Li₃H⁹⁺ as an irregular cluster: a lower bound from the local energy, built term by term

An electron moves around these fixed nuclei, with positions (x, y, z) in bohr:
  1: charge 1 at (1.2, −1, 0.1)
  2: charge 3 at (0, −0.3, −0.3)
  3: charge 3 at (−1, −0.3, 0.2)
  4: charge 3 at (1, 0.7, 0.1)
E is the ground-state energy. In atomic units, without the constant repulsion between the nuclei, H = −∇²/2 + V, where V is the sum over the nuclei of −(charge)/(distance from the nucleus). Write Δ for ∇².
A variational calculation with many Gaussians gives E ≈ −10.187 (computed). The task is to prove a lower bound without a basis set.

Terms that are alike share a coefficient, and are written as sums:
  Σ is over all the nuclei
  Σ_A is over nucleus 1
  Σ_B is over nucleus 2
  Σ_C is over nucleus 3
  Σ_D is over nucleus 4
  Σ_K is over the pair (2, 3), 1.1 apart
  Σ_M is over the pair (2, 4), 1.5 apart
  Σ_N is over the pair (1, 4), 1.7 apart
  Σ_T is over the triple (1, 2, 4)
Inside a sum, a, b and d are the electron's distances from the first, second and third nucleus. So |∇a| = 1 and Δa = 2/a, and c = ∇a·∇b is the cosine of the angle between the directions to the two nuclei. Also r² = x² + y² + z².

The local energy of φ = exp(−S) is
  W = Hφ/φ = V + ΔS/2 − |∇S|²/2.
For any state ψ, integration by parts gives ⟨ψ|H − W|ψ⟩ = ∫|∇ψ − ψ∇φ/φ|²/2 ≥ 0, so E ≥ inf W (Barta's inequality). Here S must be finite inside the region. It may have cusps, but no kink across a surface, which would add a delta function to W. W is concave in the coefficients of S, so optimizing them is a convex problem with one constraint for each configuration, and only a few constraints are active. Adding a multiple of f to S changes W at the rate Δf/2 − ∇S·∇f. It can raise the best bound by at most its coefficient times the sum of these rates, weighted by the active constraints' Lagrange multipliers. Limits are for ε → 0⁺. Where W diverges, the constraint is that its leading coefficient is not negative, and the rates are those of that coefficient. The rates use the printed coefficients. Multipliers and optimized values are only computed. The multipliers add up to 1, apart from those where W diverges, and negligible ones are left out. “Proved” means that W ≥ the bound was verified for all configurations by interval arithmetic on boxes, with 1/r as a coordinate far away, and with each pole bounded through its coefficient. Proved bounds are rounded down, and the gaps and their percentages come from the bounds and E as printed.

Start with S = α Σ_A(a) + β Σ_B(a) + γ Σ_C(a) + δ Σ_D(a), a product of orbitals on all the nuclei. W's poles at the nuclei must not be negative, so α ≥ 1, β ≥ 3, γ ≥ 3 and δ ≥ 3. But far away all the ∇a are parallel, so |∇S|² tends to at least 100, and the best bound is only −50. S needs each cusp only near its own nucleus.

Each new term comes from a scan of simple ones, with additive constants sized from the variational calculation. Every candidate in turn is added, with all the coefficients roughly optimized, and one is picked by how close its bound comes to the computed E, with a penalty for a long formula. The other candidates shown are sampled afterwards, favouring those that gain, but leaving out any that beat it or nearly tie. Pairs of the candidates shown are tried too, though some may be skipped. A pair is kept only if it looks clearly better than those tried that include the term picked and have no tiny coefficient. The search also tries dropping a term that it added earlier. These tries are reported only when they are adopted.

Round 1. About 420 candidates are tried for a term ηf, including these:
  f = ln(Σ(1/(2 + a)²)), for which, with m for the sum, ∇m = Σ((−2/(2 + a)³)∇a), Δm = Σ(6/(2 + a)⁴ − 4/(a(2 + a)³)) and Δf = Δm/m − |∇m|²/m².
  f = Σ_T(1/(a + b + d)).
  f = Σ_K(1/(0.5 + ab)), Δf = Σ_K(−2a/(b(0.5 + ab)²) − 2b/(a(0.5 + ab)²) − 2c/(0.5 + ab)² + 2a²/(0.5 + ab)³ + 2b²/(0.5 + ab)³ + 4abc/(0.5 + ab)³).
  f = xyz/(0.05 + r²)², Δf = 24r²xyz/(0.05 + r²)⁴ − 36xyz/(0.05 + r²)³.
  f = 1/Σ(1/(2 + a)), for which, with m for the sum, ∇m = Σ((−1/(2 + a)²)∇a), Δm = Σ(2/(2 + a)³ − 2/(a(2 + a)²)) and Δf = 2|∇m|²/m³ − Δm/m².
  f = ln(Σ_A(exp(−2.5a)) + 2 Σ_B(exp(−2.5a)) + Σ_C(exp(−2.5a)) + Σ_D(exp(−2.5a))).
  f = Σ_N(ab/(1 + a + b)), Δf = Σ_N(2a/(b(1 + a + b)) + 2b/(a(1 + a + b)) + 2c/(1 + a + b) − 2a(2 + c)/(1 + a + b)² − 2b(2 + c)/(1 + a + b)² + 4ab(1 + c)/(1 + a + b)³).
With all the coefficients optimized again:
  f | best η | bound
  ln(Σ(1/(2 + a)²)) | −8.0 | −12.1
  Σ_T(1/(a + b + d)) | −38 | −41.3
  Σ_K(1/(0.5 + ab)) | −1.4 | −28.2
  xyz/(0.05 + r²)² | no gain (meaning under about 1% of what is left to gain)
  1/Σ(1/(2 + a)) | 34 | −12.0
  ln(Σ_A(exp(−2.5a)) + 2 Σ_B(exp(−2.5a)) + Σ_C(exp(−2.5a)) + Σ_D(exp(−2.5a))) | −1.2 | −10.6
  Σ_N(ab/(1 + a + b)) | 5.2 | −35.7
Keep ln(Σ_A(exp(−2.5a)) + 2 Σ_B(exp(−2.5a)) + Σ_C(exp(−2.5a)) + Σ_D(exp(−2.5a))), so that S = α Σ_A(a) + β Σ_B(a) + γ Σ_C(a) + δ Σ_D(a) + η ln(Σ_A(exp(−2.5a)) + 2 Σ_B(exp(−2.5a)) + Σ_C(exp(−2.5a)) + Σ_D(exp(−2.5a))).
With η = −1.22, δ = 0.18, γ = 0.33, β = 0.18 and α = 0.06, E ≥ −10.58 is proved, which leaves a gap of 0.39 to the computed E.
At the optimum, the active constraints are:
  (1) (−0.26, 0.05, 0.21), 0.67 from nucleus 2: multiplier 0.44
  (2) (0.101, −0.385, −0.482), 0.22 from nucleus 2: multiplier 0.38
  (3) (−0.67, −0.45, −0.22), 0.55 from nucleus 3: multiplier 0.15
  (4) (−1.09, −0.33, 0.2), 0.095 from nucleus 3: multiplier 0.03

Round 2. About 420 candidates are tried for a term ζf, including these:
  f = x²/(0.5 + r²), Δf = 2/(0.5 + r²) − 14x²/(0.5 + r²)² + 8r²x²/(0.5 + r²)³.
  f = x/(0.5 + r²)², Δf = 24r²x/(0.5 + r²)⁴ − 20x/(0.5 + r²)³.
  f = x²/(0.05 + r²), Δf = 2/(0.05 + r²) − 14x²/(0.05 + r²)² + 8r²x²/(0.05 + r²)³.
  f = ln(Σ_A(exp(−3a)) + Σ_B(exp(−3a)) + 0.5 Σ_C(exp(−3a)) + Σ_D(exp(−3a))).
  f = Σ_M(a/(a + b)), Δf = Σ_M(2/(a(a + b)) − 2(2 + c)/(a + b)² − 2a/(b(a + b)²) + 4a(1 + c)/(a + b)³).
With all the coefficients optimized again:
  f | rates at (1), (2), (3), (4) | weighted sum | best ζ | bound
  x²/(0.5 + r²) | 0.42, 0.77, −1.1, −2.1 | 0.25 | no gain
  x/(0.5 + r²)² | 7.2, −1.4, −0.25, −1.7 | 2.5 | 0.0029 | −10.56
  x²/(0.05 + r²) | −2.8, 1.6, −1.1, −1.5 | −0.83 | no gain
  ln(Σ_A(exp(−3a)) + Σ_B(exp(−3a)) + 0.5 Σ_C(exp(−3a)) + Σ_D(exp(−3a))) | 3.23, −2.46, 1.35, −18.4 | 0.14 | 0.47 | −10.50
  Σ_M(a/(a + b)) | −0.51, 0.23, 0.036, −0.21 | −0.14 | −0.21 | −10.55
Keep ln(Σ_A(exp(−3a)) + Σ_B(exp(−3a)) + 0.5 Σ_C(exp(−3a)) + Σ_D(exp(−3a))), so that S = α Σ_A(a) + β Σ_B(a) + γ Σ_C(a) + δ Σ_D(a) + η ln(Σ_A(exp(−2.5a)) + 2 Σ_B(exp(−2.5a)) + Σ_C(exp(−2.5a)) + Σ_D(exp(−2.5a))) + ζ ln(Σ_A(exp(−3a)) + Σ_B(exp(−3a)) + 0.5 Σ_C(exp(−3a)) + Σ_D(exp(−3a))).
With ζ = 0.4, η = −1.74, δ = 0.16, γ = 0.29, β = 0.09 and α = 0.06, E ≥ −10.51 is proved, which leaves a gap of 0.32.
At the optimum, the active constraints are:
  (1) (−0.06, 0.08, 0.2), 0.63 from nucleus 2: multiplier 0.38
  (2) (−0.997, −0.429, −0.008), 0.24 from nucleus 3: multiplier 0.31
  (3) (0.084, −0.384, −0.502), 0.23 from nucleus 2: multiplier 0.31

Round 3. About 410 candidates are tried for a term κf, including these:
  f = Σ_M(a/(a + b)).
  f = Σ_A(ln(1 + a)), Δf = Σ_A(2/(a(1 + a)) − 1/(1 + a)²).
  f = 1/Σ(a), for which, with m for the sum, ∇m = Σ((1)∇a), Δm = Σ(2/a) and Δf = 2|∇m|²/m³ − Δm/m².
  f = Σ_C(ln(0.2 + a²)), Δf = Σ_C(6/(0.2 + a²) − 4a²/(0.2 + a²)²).
  f = Σ_K(1/(0.5 + ab)).
One more from the sample is left out, because its weighted sum of rates is unreliable.
With all the coefficients optimized again:
  f | rates at (1), (2), (3) | weighted sum | best κ | bound
  Σ_M(a/(a + b)) | −0.71, 0.14, 0.16 | −0.18 | −0.27 | −10.47
  Σ_A(ln(1 + a)) | −0.28, −0.11, 0.29 | −0.051 | −0.47 | −10.49
  1/Σ(a) | 0.015, 0.032, 0.097 | 0.046 | 1.5 | −10.46
  Σ_C(ln(0.2 + a²)) | −0.034, 4.9, −3.0 | 0.58 | 0.015 | −10.50
  Σ_K(1/(0.5 + ab)) | 1.6, −0.18, 2.0 | 1.2 | 0.024 | −10.48
Keep 1/Σ(a), so that S = α Σ_A(a) + β Σ_B(a) + γ Σ_C(a) + δ Σ_D(a) + η ln(Σ_A(exp(−2.5a)) + 2 Σ_B(exp(−2.5a)) + Σ_C(exp(−2.5a)) + Σ_D(exp(−2.5a))) + ζ ln(Σ_A(exp(−3a)) + Σ_B(exp(−3a)) + 0.5 Σ_C(exp(−3a)) + Σ_D(exp(−3a))) + κ/Σ(a).
With κ = 1.5, ζ = 0.4, η = −1.75, δ = 0.23, γ = 0.35, β = 0.13 and α = 0.11, E ≥ −10.47 is proved, which leaves a gap of 0.28.
At the optimum, the active constraints are:
  (1) (−0.06, −0.06, 0.2), 0.56 from nucleus 2: multiplier 0.43
  (2) (−1.074, −0.449, −0.061), 0.31 from nucleus 3: multiplier 0.37
  (3) (0.11, −0.37, −0.37), 0.15 from nucleus 2: multiplier 0.16
  (4) (0.49, 0.17, 0), 0.74 from nuclei 2 and 4: multiplier 0.04

Round 4. About 410 candidates are tried for a term νf, including these:
  f = Σ_K(ab/(1 + a + b)), Δf = Σ_K(2a/(b(1 + a + b)) + 2b/(a(1 + a + b)) + 2c/(1 + a + b) − 2a(2 + c)/(1 + a + b)² − 2b(2 + c)/(1 + a + b)² + 4ab(1 + c)/(1 + a + b)³).
  f = Σ_N((a − b)³), Δf = Σ_N(−6a²/b + 30a + 6b²/a − 30b − 12ac + 12bc).
  f = 1/Σ(1/(0.2 + a)), for which, with m for the sum, ∇m = Σ((−1/(0.2 + a)²)∇a), Δm = Σ(2/(0.2 + a)³ − 2/(a(0.2 + a)²)) and Δf = 2|∇m|²/m³ − Δm/m².
  f = Σ_K(1/(a + b)), Δf = Σ_K(−2/(a(a + b)²) − 2/(b(a + b)²) + 4(1 + c)/(a + b)³).
  f = Σ_D(1/(0.5 + a²)), Δf = Σ_D(8a²/(0.5 + a²)³ − 6/(0.5 + a²)²).
With all the coefficients optimized again:
  f | rates at (1), (2), (3), (4) | weighted sum | best ν | bound
  Σ_K(ab/(1 + a + b)) | −0.30, −0.082, 1.6, −0.19 | 0.089 | 0.21 | −10.447
  Σ_N((a − b)³) | 0.80, −0.046, −0.44, 1.8 | 0.33 | 0.0099 | −10.457
  1/Σ(1/(0.2 + a)) | −0.23, −0.23, 0.84, 0.017 | −0.049 | −0.15 | −10.455
  Σ_K(1/(a + b)) | 0.60, 0.88, 0.71, 0.44 | 0.71 | 0.088 | −10.414
  Σ_D(1/(0.5 + a²)) | −0.29, 0.32, 0.13, −2.9 | −0.10 | −0.098 | −10.455
Keep Σ_K(1/(a + b)), so that S = α Σ_A(a) + β Σ_B(a) + γ Σ_C(a) + δ Σ_D(a) + η ln(Σ_A(exp(−2.5a)) + 2 Σ_B(exp(−2.5a)) + Σ_C(exp(−2.5a)) + Σ_D(exp(−2.5a))) + ζ ln(Σ_A(exp(−3a)) + Σ_B(exp(−3a)) + 0.5 Σ_C(exp(−3a)) + Σ_D(exp(−3a))) + κ/Σ(a) + ν Σ_K(1/(a + b)).
With ν = 0.09, κ = 1, ζ = 0.4, η = −1.74, δ = 0.22, γ = 0.4, β = 0.17 and α = 0.1, E ≥ −10.43 is proved, which leaves a gap of 0.24.
At the optimum, the active constraints are:
  (1) (−0.76, −0.37, −0.03), 0.34 from nucleus 3: multiplier 0.31
  (2) (−1.2, −0.45, 0.01), 0.31 from nucleus 3: multiplier 0.28
  (3) (0.48, 0.09, −0.06), 0.66 from nucleus 2: multiplier 0.26
  (4) (0.13, −0.4, −0.51), 0.27 from nucleus 2: multiplier 0.15
  (5) (ε, −0.3, −0.3), on nucleus 2: εW → β − 2.37η − 2.88ζ − 0.0615κ − 0.8ν − 3 (to three digits), multiplier 0.068

Round 5. About 410 candidates are tried for a term τf, including these:
  f = Σ_T(abd/(a + b + d)³).
  f = xy/√(0.5 + r²), Δf = 3r²xy/((0.5 + r²)²√(0.5 + r²)) − 7xy/((0.5 + r²)√(0.5 + r²)).
  f = ln(Σ_A(exp(−1.5a)) + Σ_B(exp(−1.5a)) + Σ_C(exp(−1.5a)) + 30 Σ_D(exp(−1.5a))).
  f = ln(0.03 Σ_A(exp(−2.5a)) + Σ_B(exp(−2.5a)) + Σ_C(exp(−2.5a)) + Σ_D(exp(−2.5a))).
With all the coefficients optimized again:
  f | rates at (1), (2), (3), (4), (5) | weighted sum | best τ | bound
  Σ_T(abd/(a + b + d)³) | 0.013, −0.0092, −0.062, −0.039, 0.086 | −0.015 | −0.22 | −10.412
  xy/√(0.5 + r²) | −0.93, −1.8, −0.95, 0.86, 0 | −0.91 | −0.031 | −10.397
  ln(Σ_A(exp(−1.5a)) + Σ_B(exp(−1.5a)) + Σ_C(exp(−1.5a)) + 30 Σ_D(exp(−1.5a))) | −0.53, 2.6, −4.2, 0.79, −0.33 | −0.43 | −0.14 | −10.384
  ln(0.03 Σ_A(exp(−2.5a)) + Σ_B(exp(−2.5a)) + Σ_C(exp(−2.5a)) + Σ_D(exp(−2.5a))) | −2.7, 1.3, 0.75, −0.23, −2.3 | −0.47 | −0.24 | −10.369
Keep ln(0.03 Σ_A(exp(−2.5a)) + Σ_B(exp(−2.5a)) + Σ_C(exp(−2.5a)) + Σ_D(exp(−2.5a))), so that S = α Σ_A(a) + β Σ_B(a) + γ Σ_C(a) + δ Σ_D(a) + η ln(Σ_A(exp(−2.5a)) + 2 Σ_B(exp(−2.5a)) + Σ_C(exp(−2.5a)) + Σ_D(exp(−2.5a))) + ζ ln(Σ_A(exp(−3a)) + Σ_B(exp(−3a)) + 0.5 Σ_C(exp(−3a)) + Σ_D(exp(−3a))) + κ/Σ(a) + ν Σ_K(1/(a + b)) + τ ln(0.03 Σ_A(exp(−2.5a)) + Σ_B(exp(−2.5a)) + Σ_C(exp(−2.5a)) + Σ_D(exp(−2.5a))).
With τ = −0.2, ν = 0.1, κ = 1.2, ζ = 0.65, η = −1.85, δ = 0.22, γ = 0.37, β = 0.19 and α = 0.09, E ≥ −10.378 is proved, which leaves a gap of 0.19.
At the optimum, the active constraints are:
  (1) (0.06, −0.14, 0.23), 0.56 from nucleus 2: multiplier 0.37
  (2) (0.09, −0.43, −0.58), 0.32 from nucleus 2: multiplier 0.27
  (3) (−0.27, −0.33, −0.1), 0.34 from nucleus 2: multiplier 0.16
  (4) (−1.24, −0.43, 0.1), 0.29 from nucleus 3: multiplier 0.11
  (5) (0.42, 0.28, 0.13), 0.72 from nucleus 4: multiplier 0.09
  (6) (ε, −0.3, −0.3), on nucleus 2: εW → β − 2.37η − 2.88ζ − 0.0615κ − 0.8ν − 2.3τ − 3 (to three digits), multiplier 0.54

Round 6. About 410 candidates are tried for a term ξf, including these:
  f = ln(Σ_A(exp(−3a)) + 0.7 Σ_B(exp(−3a)) + Σ_C(exp(−3a)) + Σ_D(exp(−3a))).
  f = Σ_M((a − b)³), Δf = Σ_M(−6a²/b + 30a + 6b²/a − 30b − 12ac + 12bc).
  f = x²/(0.05 + r²)², Δf = 2/(0.05 + r²)² − 28x²/(0.05 + r²)³ + 24r²x²/(0.05 + r²)⁴.
  f = x²/(0.5 + r²)², Δf = 2/(0.5 + r²)² − 28x²/(0.5 + r²)³ + 24r²x²/(0.5 + r²)⁴.
  f = ln(Σ_A(exp(−4a)) + Σ_B(exp(−4a)) + 5 Σ_C(exp(−4a)) + Σ_D(exp(−4a))).
With all the coefficients optimized again:
  f | rates at (1), (2), (3), (4), (5), (6) | weighted sum | best ξ | bound
  ln(Σ_A(exp(−3a)) + 0.7 Σ_B(exp(−3a)) + Σ_C(exp(−3a)) + Σ_D(exp(−3a))) | 3.5, 1.8, −0.88, 0.93, −0.14, −2.8 | 0.22 | 0.14 | −10.341
  Σ_M((a − b)³) | −8.5, −0.26, 5.3, 3.3, 1.2, 6.5 | 1.6 | no gain
  x²/(0.05 + r²)² | 50, 2.7, −12, 2.1, −0.53, 0 | 17 | no gain
  x²/(0.5 + r²)² | 2.6, 0.79, −1.7, 0.47, −1.8, 0 | 0.79 | 0.0051 | −10.366
  ln(Σ_A(exp(−4a)) + Σ_B(exp(−4a)) + 5 Σ_C(exp(−4a)) + Σ_D(exp(−4a))) | 5.4, 2.2, 0.042, 0.89, 2.8, −3.8 | 0.90 | 0.045 | −10.338
Keep ln(Σ_A(exp(−4a)) + Σ_B(exp(−4a)) + 5 Σ_C(exp(−4a)) + Σ_D(exp(−4a))), so that S = α Σ_A(a) + β Σ_B(a) + γ Σ_C(a) + δ Σ_D(a) + η ln(Σ_A(exp(−2.5a)) + 2 Σ_B(exp(−2.5a)) + Σ_C(exp(−2.5a)) + Σ_D(exp(−2.5a))) + ζ ln(Σ_A(exp(−3a)) + Σ_B(exp(−3a)) + 0.5 Σ_C(exp(−3a)) + Σ_D(exp(−3a))) + κ/Σ(a) + ν Σ_K(1/(a + b)) + τ ln(0.03 Σ_A(exp(−2.5a)) + Σ_B(exp(−2.5a)) + Σ_C(exp(−2.5a)) + Σ_D(exp(−2.5a))) + ξ ln(Σ_A(exp(−4a)) + Σ_B(exp(−4a)) + 5 Σ_C(exp(−4a)) + Σ_D(exp(−4a))).
With ξ = 0.05, τ = −0.4, ν = 0.1, κ = 1.4, ζ = 0.8, η = −1.94, δ = 0.22, γ = 0.36, β = 0.15 and α = 0.09, E ≥ −10.363 is proved, which leaves a gap of 0.18.

In all, S = 0.09 Σ_A(a) + 0.15 Σ_B(a) + 0.36 Σ_C(a) + 0.22 Σ_D(a) − 1.94 ln(Σ_A(exp(−2.5a)) + 2 Σ_B(exp(−2.5a)) + Σ_C(exp(−2.5a)) + Σ_D(exp(−2.5a))) + 0.8 ln(Σ_A(exp(−3a)) + Σ_B(exp(−3a)) + 0.5 Σ_C(exp(−3a)) + Σ_D(exp(−3a))) + 1.4/Σ(a) + 0.1 Σ_K(1/(a + b)) − 0.4 ln(0.03 Σ_A(exp(−2.5a)) + Σ_B(exp(−2.5a)) + Σ_C(exp(−2.5a)) + Σ_D(exp(−2.5a))) + 0.05 ln(Σ_A(exp(−4a)) + Σ_B(exp(−4a)) + 5 Σ_C(exp(−4a)) + Σ_D(exp(−4a)))
gives E ≥ −10.363. The gap is 1.7% of the binding energy, −E.